Relaxation rate of a facilitated spin chain with additive rates

In equilibrium the sites of an infinite chain independently hold 0 or 1, with probabilities 1/9 and 8/9. Site i is redrawn at a rate equal to the number of the sets {i + 1} and {i + 2} that hold only 1's. Bound the generator's gap Δ.

All bounds are rounded outwards (lower ones down, upper ones up). The percentage width comes from the printed bounds, as does the percentage after “at least”, which is rounded down.

Minus the generator is H = Σhᵢ, where hᵢ = g(1 − average over site i), and the rate g depends on the context, which is written with a dot for that site. A site with 11 on its right is always mobile, so that string can spread to free any site, and only constants are invariant.

On 2 free sites (in parentheses) between fixed ones, the nonzero blocks of H are
(00,01,10,11)01: [[8,−8,0,0], [−1,9,0,−8], [0,0,8,−8], [0,−1,−1,2]]/9, eigenvalues 0, 2/3, 1, 4/3
(00,01,10,11)10: [[16,−8,−8,0], [−1,17,0,−16], [−1,0,9,−8], [0,−2,−1,3]]/9, eigenvalues 0, 1, 5/3, 7/3
(00,01,10,11)11: [[24,−16,−8,0], [−2,18,0,−16], [−1,0,17,−16], [0,−2,−2,4]]/9, characteristic polynomial x(x − 2)(9x² − 45x + 52), eigenvalues 0, (15 − √17)/6, 2, (15 + √17)/6
(01,11)00: [[8,−8], [−1,1]]/9, eigenvalues 0, 1

On 3 free sites, the slowest blocks of H are
(000,001,010,011,100,101,110,111)01: [[8,−8,0,0,0,0,0,0], [−1,17,0,−8,0,−8,0,0], [0,0,16,−8,0,0,−8,0], [0,−1,−1,18,0,0,0,−16], [0,0,0,0,8,−8,0,0], [0,−1,0,0,−1,10,0,−8], [0,0,−1,0,0,0,9,−8], [0,0,0,−2,0,−1,−1,4]]/9, characteristic polynomial x(3x − 2)(x − 1)(3x − 4)(x − 2)(81x³ − 405x² + 612x − 272), eigenvalues 0, 2/3, 0.801, 1, 4/3, …
(000,001,010,011,100,101,110,111)10: [[16,−8,−8,0,0,0,0,0], [−1,25,0,−16,0,−8,0,0], [−1,0,17,−8,0,0,−8,0], [0,−2,−1,19,0,0,0,−16], [0,0,0,0,16,−8,−8,0], [0,−1,0,0,−1,18,0,−16], [0,0,−1,0,−1,0,10,−8], [0,0,0,−2,0,−2,−1,5]]/9, characteristic polynomial x(x − 1)(3x − 5)(x − 2)(3x − 7)(81x³ − 567x² + 1242x − 848), eigenvalues 0, 1, 1.39, 5/3, 2, …
(001,011,101,111)00: [[16,−8,−8,0], [−1,17,0,−16], [−1,0,9,−8], [0,−2,−1,3]]/9, eigenvalues 0, 1, 5/3, 7/3
(010,110)00: [[8,−8], [−1,1]]/9, eigenvalues 0, 1

A short certificate, checked exactly, is M = {h₁,h₂} + {h₁,h₃} + ΣᵢΣ_P aᵢ(P) g(P) Pᵢ ≥ 0, where h = Σg(P) P, with one projector P for each context:
context | g | a₁, a₂, a₃ | g − Σa
·01 | 1 | −3/4, 1/2, 1/4 | 1
·10 | 1 | 0, 0, 0 | 1
·11 | 2 | 2/3, 1/4, 1/12 | 1
The anticommutators have total weight 1 at each distance up to 2, as in H², and farther terms commute and have products ≥ 0. So the translates of M add up to at most H² − H, and Δ ≥ 1.

Upper bounds. A test function Σₓe^(ikx)uₓ gives Δ ≤ f/S, its Dirichlet form over its variance, per site. Below, [w] is 1 where the string w occurs and 0 elsewhere. For u = [10] at k = π, f sums probability × rate × |change|² over one direction of each move that contributes: 0(1→0)01 64/6561 × 1/9 × 1; 1(1→0)01 512/6561 × 1/9 × 4; 1(1→0)10 512/6561 × 1/9 × 1; 1(1→0)11 4096/6561 × 2/9 × 1. S is the Fourier sum of the covariances at all distances, and both come from unrounded values. The best few distinct bounds from each length of string, with k the best multiple of π/2 or π/3 for each u:
u | mean | covariance at distance 0, 1, … | k | S | f | Δ ≤
[0] | 1/9 | 8/81 | 0 | 8/81 | 128/729 | 16/9
[10] | 8/81 | 584/6561, −64/6561 | π | 712/6561 | 0.183 | 1.69
[11] | 64/81 | 1088/6561, 512/6561 | 0 | 704/2187 | 36416/59049 | 569/297
[101] | 64/729 | 0.0801, −0.00771, 0.000963 | π | 0.09743 | 0.1764 | 1.82
[110] | 64/729 | 0.0801, −0.00771, −0.00771 | π/2 | 0.09550 | 0.1726 | 1.81
[1101] | 512/6561 | 0.0719, −0.00609, −0.00609, 0.000761 | 2π/3 | 0.0856 | 0.172 | 2.01
[00000] | 1/59049 | 0.0000169, 1.88×10⁻⁶, 2.09×10⁻⁷, 2.29×10⁻⁸, … | 0 | 0.0000212 | 0.0000431 | 2.04
[000000] | 1/531441 | 1.88×10⁻⁶, 2.09×10⁻⁷, 2.32×10⁻⁸, 2.58×10⁻⁹, … | 0 | 2.35×10⁻⁶ | 4.79×10⁻⁶ | 2.04
Optimizing u on 2, 3, 7, 9 sites (2, 4, 64, 256 parameters, 0.5 s) gives Δ ≤ 1.69, 1.56, 1.47, 1.45.

Lower bounds. Let εₘ be the least nonzero level of m consecutive terms with the worst fixed boundary. Terms more than 2 apart commute, so their products are ≥ 0, and ‖h‖ ≤ 2. Squaring the block and adding its translates, as Knabe did, then gives Δ ≥ (mεₘ − 2² × 2)/(m − 2), which no length below makes positive. More flexibly, a semidefinite program makes Σᵢⱼhᵢhⱼ/(m − |i − j|) − γΣhᵢ/m + Y⊗1 − 1⊗Y ≥ 0 on the block, where Y acts on the excited states of m − 1 terms, within each class of strings that they connect. Over all translates Y cancels and only distant products are missing, so H² ≥ γH and Δ ≥ γ.
m | largest matrix | εₘ ≥ | that boundary | unknowns in Y | γ | seconds
3 | 8 | 2/3 | …01 | 19 | 0.999 | 0.03
4 | 16 | 2/3 | …01 | 91 | 0.999 | 0.04
5 | 32 | 2/3 | …01 | 395 | 0.999 | 0.1
6 | 64 | 2/3 | …01 | 1643 | 0.999 | 1
7 | 128 | 0.666666 | …01 | 6699 | 0.999 | 34
8 | 256 | 0.666666 | …01 | – | not run | 0.1

What mattered at m = 6. Each version of that inequality is limited by a worst block state (uncertified), whose products at distance 0, 1, … add up to about the best γ, in units of its energy. With Y = 0 it has ≈0, ≈0, ≈0, ≈0, 50, 50% of its energy on successive terms, whereas Y forces equal shares.
version | % of its energy in the leading contexts | products by distance | γ
Y = 0 | ·01: 50, ·10: 50 | 1.000, −0.400, ≈0, ≈0, ≈0, ≈0 | 0.599
no products beyond distance 2 | ·10: 100 | 1.000, ≈0, ≈0 | 0.999
full | ·10: 100 | 1.000, ≈0, ≈0, ≈0, ≈0, ≈0 | 0.999

So 1 ≤ Δ ≤ 1.45, a width of 31% of the upper bound. The level ε₈ ≤ 0.666667, with ≈0, ≈0, ≈0, ≈0, ≈0, ≈0, 50, 50% of its energy on successive terms, lies at least 33% below Δ: the ends put it inside the bulk gap.